Cutting a ring of 10 sites into fragments: lower bounds in the Hubbard model

The 10 sites have one orbital each, and the 10 bonds are 1–2–…–10 and 1–10. The Hamiltonian is H = −t Σ hᵢⱼ + U Σ nᵢ↑nᵢ↓, where hᵢⱼ = Σσ (c†ᵢσ cⱼσ + h.c.) hops along a bond. Here t = 1 and U = 6, so energies are in units of t.

We bound E₀, the lowest energy of this finite lattice model with 10 electrons, using interacting pieces of at most four sites.

Bounds are rounded outwards (lower ones down, upper ones up). Gaps and percentages come from the printed numbers.

From above, the best determinant found, which breaks spin symmetry with |n↑ − n↓| up to 0.89, gives −3.240 and a Lanczos vector of spin 0 over 63,504 determinants gives E₀ ≤ −4.254, with a hopping energy of −7.81. For a lower bound, put xᵢ = nᵢ − 1 and qᵢ = xᵢ²/2. Since Σxᵢ = 0, the on-site terms equal 6Σqᵢ. If H is cut into pieces, E₀ is at least the sum of their lowest eigenvalues, each taken over all electron numbers N and spins S (Anderson's bound).

Start with the stars (a site and its neighbours). Each term is shared equally among those of the 10 pieces that contain it. Like pieces share a row.

piece | how many | N, S | energy ≥
−(1/2)(h₁₂ + h₂₃) + 2(q₁ + q₂ + q₃) | 10 | 3, 1/2 | −0.619

So E₀ ≥ −10×0.619 = −6.190. The pieces' ground states disagree: ⟨q₁⟩ is 0.057 in {1, 2, 3} but 0.100 in {1, 2, 10} (the symmetry-averaged trial state has 0.059). Moving a little of a term to the piece where it contributes the higher energy raises the sum.

The next table tunes the shares, then adds a free-electron piece that spans the whole graph (its minimum is −Σ|one-electron levels|), and then lets overlapping pieces trade terms Sᵢ·Sⱼ, xᵢxⱼ and longer hops that cancel in the sum.

pieces | how many | sites in each | equal | tuned | free piece | trades | gap/hopping energy | seconds
bonds | 10 | 2 | −10.01 | −10.01 | −9.38 | −9.38 | 66% | 0.06
stars | 10 | 3 | −6.19 | −5.36 | −5.36 | −5.36 | 14% | 0.2
connected sets of four | 10 | 4 | −5.99 | −4.92 | −4.92 | −4.91 | 8.4% | 0.3

For the connected sets of four, the three steps remove 62%, 0% and 1% of the equal shares' gap.

Here is a whole certificate on the connected sets of four, with the shares from the column “tuned” rounded. Copies are images under the symmetries of H. A piece's slack is its mean in the symmetry-averaged trial state less its bound.

piece | copies | N, S | energy ≥ | slack
−0.25(h₁₂ + h₃₄) − 0.5h₂₃ + 0.2(q₁ + q₄) + 2.8(q₂ + q₃) | 10 | 4, 0 | −0.492 | 0.067

So E₀ ≥ −10×0.492 = −4.920. The best entry in the table of all the cuts gives −4.91 ≤ E₀ ≤ −4.254.